Spin conditions in density-matrix bounds: TcH₂, (9e, 8o)

The model geometry, chosen for the quartet, is C2v, with these bond lengths in Å: each Tc–H 1.63. Angle: H1–Tc–H2 98°. H is the Coulomb Hamiltonian of 9 electrons in the 8 natural orbitals of a CASSCF/def2-SVP (core potential on Tc) solution, averaged equally over ⁴B₂ and ⁶A₁, with 4 inner orbitals (2 a₁, 1 b₁, 1 b₂) kept full. This finite model is defined by its integrals in double precision, and its lower bounds say nothing about the continuum.

Orbitals (C2v labels; main atomic weights):
1 (a₁): σ(Tc–H); H 1s 71%, Tc 5s 17%
2 (b₂): σ(Tc–H); H 1s 59%, Tc 4d 40%
3 (a₁), 4 (b₁): Tc 4d
5 (a₁): on Tc; Tc 4d 86%, Tc 5s 12%
6 (a₂): Tc 4d
7 (b₂): σ*(Tc–H); Tc 4d 56%, H 1s 33%, non-valence 11%
8 (a₁): σ*(Tc–H); Tc 5s 57%, H 1s 24%, non-valence 13%

The determinant Φ with occupations |22211100⟩ and unpaired spins up lies at −81.1401 hartree. E is H's lowest quartet eigenvalue, in millihartree (mEh) from there, and −E will be called the correlation energy. How much does each way of imposing the spin tighten the lower bound, and can the bounds order the quartet and the sextet of this H?

Energy bounds are rounded outwards (lower ones down, upper ones up). The gaps and percentages that follow come from the printed numbers.

⟨H⟩ is linear in the one- and two-electron density matrices (the moments), so its minimum under conditions that every state obeys is a lower bound, here certified in interval arithmetic. The minimizing moments are called the optimum. With annihilators a, occupations n = a†a and their total N, ⟨B†B⟩ ≥ 0 for any linear combination B of monomials aa (D), a†a† (Q) or a†a (G). For aaa (T1) or a†aa (T2), the three-electron terms cancel in ⟨B†B + BB†⟩ ≥ 0. T2′ is ⟨B†B + CC†⟩ ≥ 0, where C is of type a†aa and B adds single annihilators to it.

Full CI (336 ⁴B₂ functions) gives a state Ψ with the leading weights |22211100⟩ 0.941, |21211110⟩ 0.015, |11211111⟩ 0.0095, |20211120⟩ 0.0091, |12211101⟩ 0.0033, |22121010⟩ 0.0028 and occupations 1.975, 1.945, 1.985, 1.004, 1.001, 0.999, 0.060, 0.030. Ψ proves E ≤ −33.871 and is numerically exact, so a lower bound's gap to that is its own slack. The lowest doublet (²B₂, led by |22211100⟩ 0.850, |22112100⟩ 0.101) is at most 24.2, the lowest sextet (⁶A₁, led by |22111110⟩ 0.981, |12111111⟩ 0.0049) is at most −36.652 and the lowest octet (⁸B₂, led by |21111111⟩ 0.992, |11111112⟩ 0.0071) is at most 346.8.

With only ⟨X(N − 9)⟩ = 0, for X = 1 or a†a, every spin is admitted, so the sextet caps the bound at −36.652. ⟨X(S_z − 3/2)⟩ = 0 admits every S ≥ 3/2, so the sextet caps that bound at −36.652. ⟨S²⟩ = 15/4 on spin-averaged moments admits mixtures, such as 5/8 doublet and 3/8 sextet (5/8×3/4 + 3/8×35/4 = 15/4). Those trial states give 5/8×24.2 + 3/8×(−36.652) ≈ 1.4, which is above E, so this mixture does no harm. One can also fix ⟨S²⟩ together with any S_z of the quartet. In the top component, S_z = 3/2, which is Ψ's and has 6 ↑ and 3 ↓ electrons, ⟨S₋S₊⟩ = 15/4 − 3/2×5/2 = 0, so ⟨XS₊⟩ = 0 as well.

Lower bounds on E, with gaps over the correlation energy (– was not run):
imposed | moments | DQG | DQG+T1 | DQG+T1+T2′ | seconds | ⟨S²⟩ at DQG
no spin | 337 | −57.7 (70%) | −49.23 (45%) | −38.19 (13%) | 0.3/0.7/3.5 | 5.44
S², averaged | 337 | −55.2 (63%) | −46.96 (39%) | −36.23 (7.0%) | 0.3/0.6/3.0 | 3.75
S_z = 3/2 alone | 840 | −47.54 (40%) | −41.40 (22%) | – | 1.3/2.4 | 6.69
S², S_z = 1/2 | 840 | −53.35 (58%) | −44.26 (31%) | – | 1.0/2.4 | 3.75
S², S_z = 3/2, S₊ | 840 | −40.21 (19%) | −36.67 (8.3%) | −34.038 (0.49%) | 1.6/2.9/20 | 3.75

The top component closes 70% of the averaged DQG gap. In a true quartet, the projection theorem gives that component's n↑, n↓ = n/2 ± 2/5 ⟨s·S⟩ for an orbital with occupation n and spin s. At the DQG optima (uncertified):
orbital | n↑, n↓ in Ψ | top component | averaged n | averaged ⟨s·S⟩ | implied n↑, n↓
1 | 0.989, 0.986 | 0.985, 0.980 | 1.961 | 0.003 | 0.982, 0.979
2 | 0.975, 0.970 | 0.968, 0.968 | 1.930 | −0.067 | 0.938, 0.992
3 | 0.996, 0.989 | 0.992, 0.948 | 1.566 | 0.559 | 1.007, 0.559
4 | 0.996, 0.007 | 0.994, 0.017 | 1.084 | 1.106 | 0.984, 0.100
5 | 0.995, 0.005 | 0.992, 0.021 | 1.118 | 1.058 | 0.982, 0.136
6 | 0.995, 0.004 | 0.993, 0.015 | 1.113 | 1.092 | 0.993, 0.120
7 | 0.037, 0.023 | 0.056, 0.033 | 0.187 | 0.021 | 0.102, 0.085
8 | 0.015, 0.015 | 0.020, 0.018 | 0.040 | −0.022 | 0.011, 0.029
No quartet has n₃↑ = 1.007.

With S_z = 3/2 alone, the DQG optimum breaks ⟨XS₊⟩ = 0 for X = a†₇↓a₇↑.
term of XS₊ | Ψ | that optimum
a†₁↑a†₇↓a₇↑a₁↓ | 0.000 | 0.001
a†₂↑a†₇↓a₇↑a₂↓ | 0.003 | 0.000
a†₃↑a†₇↓a₇↑a₃↓ | 0.000 | 0.120
a†₄↑a†₇↓a₇↑a₄↓ | −0.003 | 0.116
a†₅↑a†₇↓a₇↑a₅↓ | −0.002 | 0.119
a†₆↑a†₇↓a₇↑a₆↓ | −0.002 | 0.120
n₇↓ − n₇↑n₇↓ | 0.009 | 0.128
a†₇↓a†₈↑a₈↓a₇↑ | −0.005 | −0.001
sum | 0.000 | 0.603

Even in the top component, the DQG optimum violates T1, for example on orbitals 1, 2 [σ(Tc–H)], 5 [on Tc] and 7, 8 [σ*(Tc–H)]. Take B₁ = a₇↓a₅↑a₁↓ and B₂ = a₈↑a₂↓a₁↓ (braces are anticommutators).
rounded mean of | Ψ | DQG
{B₁†, B₁} = n₁↓n₅↑n₇↓ + (1−n₁↓)(1−n₅↑)(1−n₇↓) = 1 − n₁↓ − n₅↑ − n₇↓ + n₁↓n₅↑ + n₁↓n₇↓ + n₅↑n₇↓ | 0.0188 | 0.0250
{B₂†, B₂} = n₁↓n₂↓n₈↑ + (1−n₁↓)(1−n₂↓)(1−n₈↑) | 0.0037 | −0.0004
{B₁†, B₂} = [n₁↓ + (1−n₁↓)]a†₅↑a†₇↓a₈↑a₂↓ = a†₅↑a†₇↓a₈↑a₂↓ | −0.0045 | −0.0072
The last column's −0.0004 for B₂ is already impossible, and the cross term makes it worse. For B = B₁ + 3B₂, ⟨B†B + BB†⟩ = 0.0250 − 9×0.0004 − 6×0.0072 = −0.0218, against 0.0251 in Ψ. Alone, this 2×2 block gives E ≥ −40.16, closing 0.8% of the gap.

There too, the DQG optimum violates T2, for example on orbitals 2 [σ(Tc–H)], 5 [on Tc] and 7, 8 [σ*(Tc–H)]. Take B₁ = a†₅↑a₈↓a₂↓, B₂ = a†₈↑a₇↓a₅↓ and B₃ = a†₈↑a₈↓a₇↓, with {B₁†, B₂} = 0.
rounded mean of | Ψ | DQG
{B₁†, B₁} = n₂↓(1−n₅↑)n₈↓ + (1−n₂↓)n₅↑(1−n₈↓) = n₅↑ − n₂↓n₅↑ + n₂↓n₈↓ − n₅↑n₈↓ | 0.0219 | 0.0173
{B₂†, B₂} = n₅↓n₇↓(1−n₈↑) + (1−n₅↓)(1−n₇↓)n₈↑ | 0.0094 | 0.0107
{B₃†, B₃} = n₇↓(1−n₈↑)n₈↓ + (1−n₇↓)n₈↑(1−n₈↓) | 0.0046 | 0.0025
{B₁†, B₃} = [n₈↓ + (1−n₈↓)]a†₂↓a†₈↑a₇↓a₅↑ = a†₂↓a†₈↑a₇↓a₅↑ | −0.0045 | −0.0072
{B₂†, B₃} = −[n₇↓(1−n₈↑) − (1−n₇↓)n₈↑]a†₅↓a₈↓ = −(n₇↓ − n₈↑)a†₅↓a₈↓ | −0.0017 | −0.0046
For B = B₁ + B₂ + 2B₃, the last column gives ⟨B†B + BB†⟩ = 0.0173 + 0.0107 + 4×0.0025 − 4×0.0072 − 4×0.0046 = −0.0092, against 0.0249 in Ψ. Alone, this 3×3 block gains next to nothing.

With averaged moments, the DQG optimum violates T1, for example on orbitals 3 [Tc 4d] and 7 [σ*(Tc–H)]. For B = a₇↑a₃↓a₃↑, {B†, B} = n₃↑n₃↓n₇↑ + (1−n₃↑)(1−n₃↓)(1−n₇↑) = 1 − n₃↑ − n₃↓ − n₇↑ + n₃↑n₃↓ + n₃↑n₇↑ + n₃↓n₇↑ has the mean 0.025 in the averaged Ψ, but −0.035 in that optimum.

The sextet is bounded with averaged moments and ⟨S²⟩ = 35/4. With the top component's bounds and the two trial energies, that encloses its height above the quartet.
conditions | sextet ≥ | at least | at most
DQG | −47.01 | −47.01 − (−33.871) = −13.139 | −36.652 − (−40.21) = 3.558
DQG+T1 | −40.13 | −40.13 − (−33.871) = −6.259 | −36.652 − (−36.67) = 0.018
DQG+T1+T2′ | −36.894 | −36.894 − (−33.871) = −3.023 | −36.652 − (−34.038) = −2.614
DQG+T1+T2′ proves that the sextet is the lower of the two in these orbitals, and the last rung pins the splitting to a width of 0.409, or 15% of the trial energies' difference.